Cluster expansion of a lattice gas on the fcc lattice: how to share the energy among clusters

The infinite fcc lattice consists of the integer points (x, y, z) with x + y + z even, with metric R² = x² + y² + z². Each site has an occupation n = 0 or 1, and H = Σ V nᵢnⱼ + Σ W nᵢnⱼnₖ + Σ Y nᵢnⱼnₖnₗ − Σ μ nᵢ, counting each pair once, with couplings labelled by symmetry class. W₁ acts on every image of the equilateral triangle (0,0,0), (1,1,0), (1,0,1) (8 per site). W₂ acts on every image of the right triangle (0,0,0), (2,0,0), (1,1,0) (12 per site). W₃ acts on every image of the triangle (0,0,0), (1,1,0), (−1,0,1) (24 per site). Y acts on every image of the regular tetrahedron (0,0,0), (1,1,0), (1,0,1), (0,1,1) (2 per site).

class | R² | example | pairs per site
1 | 2 | (0,0,0) to (1,1,0) | 6

Bound the ground-state energy per site, E₀, for (V₁, W₁, W₂, W₃, Y, μ) = (3, 1, 1, 1, −1, 40), (5, 1, 1, −1, 2, 19) and (6, 1, 1, −1, 2, 42).

With spatial averages θ = ⟨n⟩, P = ⟨nᵢnⱼ⟩, T = ⟨nᵢnⱼnₖ⟩ and U = ⟨nᵢnⱼnₖnₗ⟩, the energy per site is E = 6V₁P₁ + 8W₁T₁ + 12W₂T₂ + 24W₃T₃ + 2YU − μθ. If a cluster's energy ε averages to E over its symmetry images, then E₀ ≥ min ε. Equal shares divide each coefficient by the number of such terms in the cluster. Optimized shares, from a linear program, move weight between terms that are congruent under the lattice's symmetries. Consistent marginals also allow differences of congruent products that are not in H, which average to zero too. Every bound is checked exactly on all states. The clusters need not be nested, and a site's letter also stands for its value.

sites | cluster | terms in θ, P₁, T₁, T₂, T₃, U | states up to symmetry
6 | a (0,0,0), b (2,0,0), c (1,1,0), d (1,0,1), e (0,1,1), f (2,1,1) | 6, 11, 8, 4, 4, 2 | 21
7 | a (1,0,−1), b (1,−1,0), c (0,0,0), d (2,0,0), e (1,1,0), f (1,0,1), g (0,1,1) | 7, 15, 11, 12, 6, 1 | 40
10 | a (0,0,0), b (1,1,0), c (2,2,0), d (1,0,1), e (0,1,1), f (2,1,1), g (1,2,1), k (2,0,2), l (1,1,2), m (0,2,2) | 10, 24, 20, 12, 24, 4 | 90
13 | a (1,0,−1), b (0,1,−1), c (2,1,−1), d (1,2,−1), e (0,0,0), f (2,0,0), g (1,1,0), k (0,2,0), l (2,2,0), m (1,0,1), o (0,1,1), p (2,1,1), r (1,2,1) | 13, 36, 32, 36, 48, 8 | 288
14 | a (0,0,0), b (2,0,0), c (1,1,0), d (0,2,0), e (2,2,0), f (1,0,1), g (0,1,1), k (2,1,1), l (1,2,1), m (0,0,2), o (2,0,2), p (1,1,2), r (0,2,2), s (2,2,2) | 14, 36, 32, 36, 48, 8 | 554

The 7-site cluster can be checked by hand. The table below lists its states up to symmetry, with their sums of the terms in θ, P₁, T₁, T₂, T₃, U, and their energies.
For (3, 1, 1, 1, −1, 40), equal shares for (θ, P₁, T₁, T₂, T₃, U) are (−40/7, 6/5, 8/11, 1, 4, −2), which gives ε₁ ≥ −7134/385. Better shares, whose longer fractions are not listed, reach −15.
For (5, 1, 1, −1, 2, 19), equal shares are (−19/7, 2, 8/11, 1, −4, 4), which gives ε₂ ≥ −780/77. Adding (3/14)g − (164/231)(c + e + f) + (295/462)(a + b + d) + (9/2)(cg + eg + fg) − (43/66)(ce + cf + ef) − (3/2)(ac + ae + bc + bf + de + df) − (28/33)(ab + ad + bd) − (71/22)(ceg + cfg + efg) + (23/66)(ace + bcf + def) + (211/66)(abc + ade + bdf) − (21/22)abd + (19/33)(acf + aef + bce + bef + cde + cdf) − (19/33)(abe + abf + acd + adf + bcd + bde), which averages to 0, gives ε₂′ ≥ −11/2.
For (6, 1, 1, −1, 2, 42), equal shares are (−6, 12/5, 8/11, 1, −4, 4), which gives ε₃ ≥ −1192/55. Better shares, whose longer fractions are not listed, reach −50/3.

abcdefg | sums of its terms | 385ε₁ | 77ε₂ | 66ε₂′ | 55ε₃
0000000 | 0, 0, 0, 0, 0, 0 | 0 | 0 | 0 | 0
0000001 | 1, 0, 0, 0, 0, 0 | −2200 | −209 | −165 | −330
0000010 | 1, 0, 0, 0, 0, 0 | −2200 | −209 | −226 | −330
0000011 | 2, 1, 0, 0, 0, 0 | −3938 | −264 | 38 | −528
0000110 | 2, 1, 0, 0, 0, 0 | −3938 | −264 | −363 | −528
0000111 | 3, 3, 1, 0, 0, 0 | −4934 | −109 | 165 | −554
0001000 | 1, 0, 0, 0, 0, 0 | −2200 | −209 | −137 | −330
0001001 | 2, 0, 0, 0, 0, 0 | −4400 | −418 | −302 | −660
0001010 | 2, 1, 0, 0, 0, 0 | −3938 | −264 | −330 | −528
0001011 | 3, 2, 0, 0, 1, 0 | −4136 | −627 | −330 | −946
0001110 | 3, 3, 1, 0, 0, 0 | −4934 | −109 | −363 | −554
0001111 | 4, 5, 2, 0, 2, 0 | −2850 | −570 | −363 | −1020
0010110 | 3, 3, 1, 0, 0, 0 | −4934 | −109 | −363 | −554
0010111 | 4, 6, 4, 0, 0, 1 | −5678 | 620 | 528 | −148
0011000 | 2, 0, 0, 0, 0, 0 | −4400 | −418 | −363 | −660
0011001 | 3, 1, 0, 0, 0, 0 | −6138 | −473 | −99 | −858
0011010 | 3, 2, 0, 1, 0, 0 | −5291 | −242 | −363 | −671
0011011 | 4, 4, 1, 1, 1, 0 | −4747 | −395 | −99 | −917
0011110 | 4, 5, 2, 2, 0, 0 | −5160 | 200 | −155 | −470
0011111 | 5, 8, 5, 2, 2, 1 | −2824 | 313 | 208 | −504
0101000 | 2, 1, 0, 0, 0, 0 | −3938 | −264 | −198 | −528
0101001 | 3, 1, 0, 0, 0, 0 | −6138 | −473 | −363 | −858
0101010 | 3, 3, 1, 0, 0, 0 | −4934 | −109 | −99 | −554
0101011 | 4, 4, 1, 0, 2, 0 | −3592 | −780 | −363 | −1192
0101100 | 3, 2, 0, 1, 0, 0 | −5291 | −242 | −363 | −671
0101101 | 4, 3, 0, 1, 1, 0 | −5489 | −605 | −363 | −1089
0101110 | 4, 5, 2, 2, 0, 0 | −5160 | 200 | 0 | −470
0101111 | 5, 7, 3, 2, 3, 0 | −1536 | −569 | −264 | −1156
0111100 | 4, 4, 0, 4, 0, 0 | −5412 | 88 | −231 | −572
0111101 | 5, 6, 1, 4, 2, 0 | −3328 | −373 | −231 | −1038
0111110 | 5, 8, 4, 6, 0, 0 | −3874 | 873 | 444 | −104
0111111 | 6, 11, 7, 6, 4, 1 | 1542 | 370 | 279 | −578
1101000 | 3, 3, 1, 0, 0, 0 | −4934 | −109 | −198 | −554
1101001 | 4, 3, 1, 0, 0, 0 | −7134 | −318 | −363 | −884
1101010 | 4, 5, 2, 2, 0, 0 | −5160 | 200 | −43 | −470
1101011 | 5, 6, 2, 2, 2, 0 | −3818 | −471 | −307 | −1108
1101110 | 5, 8, 4, 6, 0, 0 | −3874 | 873 | 480 | −104
1101111 | 6, 10, 5, 6, 4, 0 | 1290 | −204 | −48 | −1010
1111110 | 6, 12, 8, 12, 0, 0 | −796 | 1966 | 1419 | 584
1111111 | 7, 15, 11, 12, 6, 1 | 7700 | 847 | 726 | −330

For (3, 1, 1, 1, −1, 40), take particles only where y ≡ 0 mod 2 (2-site cell, L1₀ order). Its moments (θ, P₁, T₁, T₂, T₃, U) are (1/2, 1/6, 0, 1/6, 0, 0), so E₀ ≤ −15. The table gives a lowest state of each cluster under equal shares, and its lower bounds. Gaps, in brackets, are relative to the ordering energy (a uniformly random configuration’s energy minus this one’s), −81/8 + 15 = 39/8. Consistent marginals gain nothing over optimized shares on these clusters.

sites | lowest state | equal | optimized
6 | 110011 | −772/33 (172%) | −106/7 (2.9%)
7 | 1101001 | −7134/385 (72%) | −15
10 | 1010110101 | −21 (123%) | −15
13 | 0110110110110 | −700/39 (60%) | −15
14 | 11011000011011 | −160/7 (161%) | −15

So E₀ = −15. On 6 sites equal shares pick 110011, which, averaged over the cluster's symmetries, gives ⟨ae⟩ = 1 but ⟨ac⟩ = 0, although these are congruent.

For (5, 1, 1, −1, 2, 19), take particles only where 2x + z ≡ 0, 1 mod 4 (4-site cell, chalcopyrite-like order). Its moments are (1/2, 1/6, 0, 1/12, 1/12, 0), so E₀ ≤ −11/2. Gaps, in brackets, are relative to the ordering energy, −9/4 + 11/2 = 13/4. Consistent marginals gain nothing over optimized shares on these clusters.

sites | lowest state | equal | optimized
6 | 010110 | −221/22 (140%) | −17/2 (92%)
7 | 0101011 | −780/77 (142%) | −11/2
10 | 0111100101 | −19/2 (123%) | −11/2
13 | 0011010101100 | −88/13 (39%) | −29/5 (9.2%)
14 | 11011000011011 | −76/7 (165%) | −11/2

So E₀ = −11/2.

For (6, 1, 1, −1, 2, 42), take vacancies only where x − z ≡ 0 mod 3 (3-site cell, space group Immm). Its moments are (2/3, 7/18, 1/6, 2/9, 5/18, 0), so E₀ ≤ −50/3. Gaps, in brackets, are relative to the ordering energy, −49/4 + 50/3 = 53/12. Consistent marginals gain nothing over optimized shares on these clusters.

sites | lowest state | equal | optimized
6 | 011110 | −238/11 (113%) | −41/2 (87%)
7 | 0101011 | −1192/55 (113%) | −50/3
10 | 0111100101 | −109/5 (116%) | −50/3
13 | 0111110011101 | −248/13 (55%) | −86/5 (12%)
14 | 11011000011011 | −24 (166%) | −50/3

So E₀ = −50/3. On 6 sites equal shares pick 011110, which gives ⟨ace⟩ = 0 but ⟨acd⟩ = 1/2.

The linear programs for the two largest clusters took 0.1 s on 13 sites and 0.2 s on 14 sites.